Frustrating spins 3/2 on a polyhedron of 6 triangles and 2 quadrilaterals

All 7 sites have spin s = 3/2. H = Σ J Sᵢ·Sⱼ over 13 bonds:
J = 1 on 1–4, 1–5, 2–3, 2–5, 3–7, 4–6, 5–6, 5–7
J = x on 1–2, 2–7, 3–4, 4–5, 6–7
As x rises from 0, bound the first point x* at which the ground state's total spin changes.

Bounds are rounded outwards (lower ones down, upper ones up), and the intercepts and slopes of the states' lines are rounded up. Percentages come from the printed bounds.

Write H = A + xB. For x ≤ 0, Lieb–Mattis applies to the sublattices {1,2,6,7} and {3,4,5}, of spins 4×3/2 = 6 and 3×3/2 = 9/2, so S = 3/2. Let E be the lowest energy with S = 3/2, and F that of the other 10 sectors. Certified diagonalization (0.2 s) gives, at x = 0:
S | multiplets | energy ≥ | slope ⟨B⟩ ≤
1/2 | 210 | −19.962 | 5.782
3/2 | 364 | −21.986 | 9.905
5/2 | 426 | −20.362 | 10.153
7/2 | 400 | −18.155 | 10.179
9/2 | 315 | −15.336 | 10.233
The 6 sectors left out have energy ≥ −11.914.

Split B into solvable pieces, with S(…) summing spins:
  0.5 S₂·S(1,7) ≥ −0.5×(3/2)×(3 + 1) = −3; likewise S₇·S(2,6)
  S₄·S(3,5) ≥ −(3/2)×(3 + 1) = −6
  0.5 S₁·S₂ ≥ −0.5×(3/2)×(3/2 + 1) = −1.875; likewise S₆·S₇
Pairs in several pieces get their full J: 2×0.5 = 1 on 1–2, 2–7 (and pairs equivalent by symmetry). So B ≥ −2×3 − 6 − 2×1.875 = −15.75. By Weyl, F ≥ −20.362 − 15.75x while E's state at x = 0 gives E ≤ −21.985 + 9.905x, so x* ≥ 1.623/25.655 ≥ 0.0632.

E and F are concave, so they lie above their chords and below their states' lines ⟨A⟩ + x⟨B⟩. The spin holds while one of E's lines is under F's chords, and has changed once one of F's lines is under E's chords. A coarse scan first finds the spin changed at x = 0.5, so start there.
x = 0.5: E ≥ −18.413 with line −19.258 + 1.693x, and F ≥ −18.485 (S = 1/2) with line −17.919 − 1.129x.
  −21.985 + 9.905x minus F's chord is −1.623 at 0 and 1.4525 at 0.5, so x* ≥ 0.5×1.623/3.0755 ≥ 0.26.
  −17.919 − 1.129x minus E's chord is 4.067 at 0 and −0.0705 at 0.5, so x* ≤ 0.5×4.067/4.1375 ≤ 0.50.
x = 0.4: E ≥ −18.733 with line −20.608 + 4.69x, and F ≥ −18.467 (S = 1/2) with line −18.779 + 0.782x.
  [0, 0.4] is safe: at worst, where two of E's lines meet at 1.377/5.215, −19.369 < −19.112.
  −19.258 + 1.693x minus F's chord is −0.1138 at 0.4 and 0.0735 at 0.5, so x* ≥ 0.4 + 0.1×0.1138/0.1873 ≥ 0.460.
  −17.919 − 1.129x minus E's chord is 0.3624 at 0.4 and −0.0705 at 0.5, so x* ≤ 0.4 + 0.1×0.3624/0.4329 ≤ 0.484.
x = 0.47: E ≥ −18.4766 with line −19.6988 + 2.6006x, and F ≥ −18.4589 (S = 1/2) with line −18.1977 − 0.5555x.
  [0.4, 0.47] is safe: at worst, at 0.47, −18.476 < −18.459.
  −19.6988 + 2.6006x minus F's chord is −0.017618 at 0.47 and 0.0865 at 0.5, so x* ≥ 0.47 + 0.03×0.017618/0.104118 ≥ 0.4750.
  −18.1977 − 0.5555x minus E's chord is 0.017815 at 0.47 and −0.06245 at 0.5, so x* ≤ 0.47 + 0.03×0.017815/0.080265 ≤ 0.4767.
x = 0.477: E ≥ −18.4591 with line −19.5977 + 2.3872x, and F ≥ −18.4633 (S = 1/2) with line −18.1341 − 0.6898x.
  −19.5977 + 2.3872x minus F's chord is −0.016816 at 0.47 and 0.0042944 at 0.477, so x* ≥ 0.47 + 0.007×0.016816/0.0211104 ≥ 0.4755.
  −18.1341 − 0.6898x minus E's chord is 0.018294 at 0.47 and −0.0040346 at 0.477, so x* ≤ 0.47 + 0.007×0.018294/0.0223286 ≤ 0.4758.

So 0.4755 ≤ x* ≤ 0.4758. The width is 0.063% of the lower end, and Weyl's bound reached 13% of that end. To first order in x, S = 1/2 would cross at (−19.962 + 21.986)/(9.905 − 5.782) ≈ 0.491. Classical spins start to cant near 0.255. Further diagonalization finds a ground state with S = 1/2 at x = 0.477, 0.5 and 1; S = 3/2 at x = 1.5, 2, 3, 5 and 10.